Relaxation rate of a birth–death process with mate-limited reproduction

A count n = 0, 1, 2, … rises by one at rate b(n) = 4(n + 1) + n²/(n + 4) (stimulated and spontaneous emission + mate-limited reproduction) and falls by one at rate d(n) = 4n + n(n − 1) (decay + pairwise competition). Bound the generator's gap Δ, with no cut-off on n.

Bounds are rounded outwards (lower ones down, upper ones up), and the constant B in Hardy's inequality is rounded up. Percentages come from the printed bounds.

For any observable f, the differences f(n+1) − f(n) decay under a tridiagonal matrix whose row n is −d(n), a(n) = b(n) + d(n+1), −b(n+1). Constants drop out, so its lowest level is Δ. A positive trial vector with successive ratios v(n) gives Chen's Barta-type bound Δ ≥ inf κ(n), κ = a(n) − d(n)/v(n−1) − b(n+1)v(n).
With v = 1, κ = (2n³ + 17n² + 31n − 4)/[(n + 4)(n + 5)], and runs −0.2, 23/15, 71/21, 37/7, 65/9, 413/45, …. Its least value is at n = 0, and gives no bound.

From π(n+1)/π(n) = b(n)/d(n+1), the equilibrium π runs 0.243, 0.243, 0.199, 0.140, 0.086, 0.048, 0.024, 0.011, 0.0044, …, with median 2. Hardy's inequality gives Δ ≥ 1/(4B), where B is the largest product of a tail's probability and the resistance Σ1/(πb) between it and the median. From the unrounded π, the largest on each side are 0.243 × 1.53 for n ≤ 0 and 0.175 × 0.810 for n ≥ 4. So Δ ≥ 1/(4 × 0.372) ≥ 0.672.

To force κ ≥ x, take p(n) = b(n+1)v(n) from the pivots p(n) = a(n) − x − b(n)d(n)/p(n−1):
n | b | d | a | p at x = 3.2, rounded down | at 3.21, up
0 | 4 | 0 | 8 | 4.8 | 4.79
1 | 8.2 | 4 | 18.2 | 8.166 | 8.143
2 | 38/3 | 10 | 92/3 | 11.95 | 11.91
3 | 121/7 | 18 | 317/7 | 16.04 | 15.96
4 | 22 | 28 | 62 | 20.39 | 20.2
5 | 241/9 | 40 | 727/9 | 25.04 | 24.55
6 | 31.6 | 54 | 101.6 | 30.25 | 28.89
7 | 401/11 | 70 | 1369/11 | 36.89 | 32.92
8 | 124/3 | 88 | 448/3 | 47.53 | 35.64
9 | 601/13 | 108 | 2291/13 | – | 32.93
10 | 358/7 | 130 | 1436/7 | – | 0.03273
11 | 841/15 | 154 | 3541/15 | – | −263569
As p(8) ≥ b(9), continue with v = 1. Then κ(9 + j) − 3.2 ≥ (10j³ + 339j² + 3683j + 12638)/[5(j + 13)(j + 14)] ≥ 0, so Δ ≥ 3.2. The pivot −263569 shows that a finite block has a level at or below 3.21, so Δ ≤ 3.21.

The same two tests, with x optimized:
pivots kept | tail v | Δ ≥ | Δ ≤ | width over the best upper bound | seconds
2 | 1 | 0.908 | 5.44 | 141% | 0.1
4 | 1 | 2.54 | 3.82 | 40% | 0.1
6 | 1 | 3.10 | 3.36 | 8.1% | 0.1
8 | 1 | 3.194 | 3.234 | 1.2% | 0.1
10 | 1 | 3.2052 | 3.2100 | 0.15% | 0.1
12 | 1 | 3.20631 | 3.20674 | 0.013% | 0.1
14 | 1 | 3.20638 | 3.20643 | 0.0016% | 0.1

So 3.20638 ≤ Δ ≤ 3.20643, a width of 0.0016% of the upper bound. Hardy reaches 21% of that bound. The test function n has ⟨b⟩/Var n ≈ 12.5/3.07, about 1.27 times that bound (uncertified).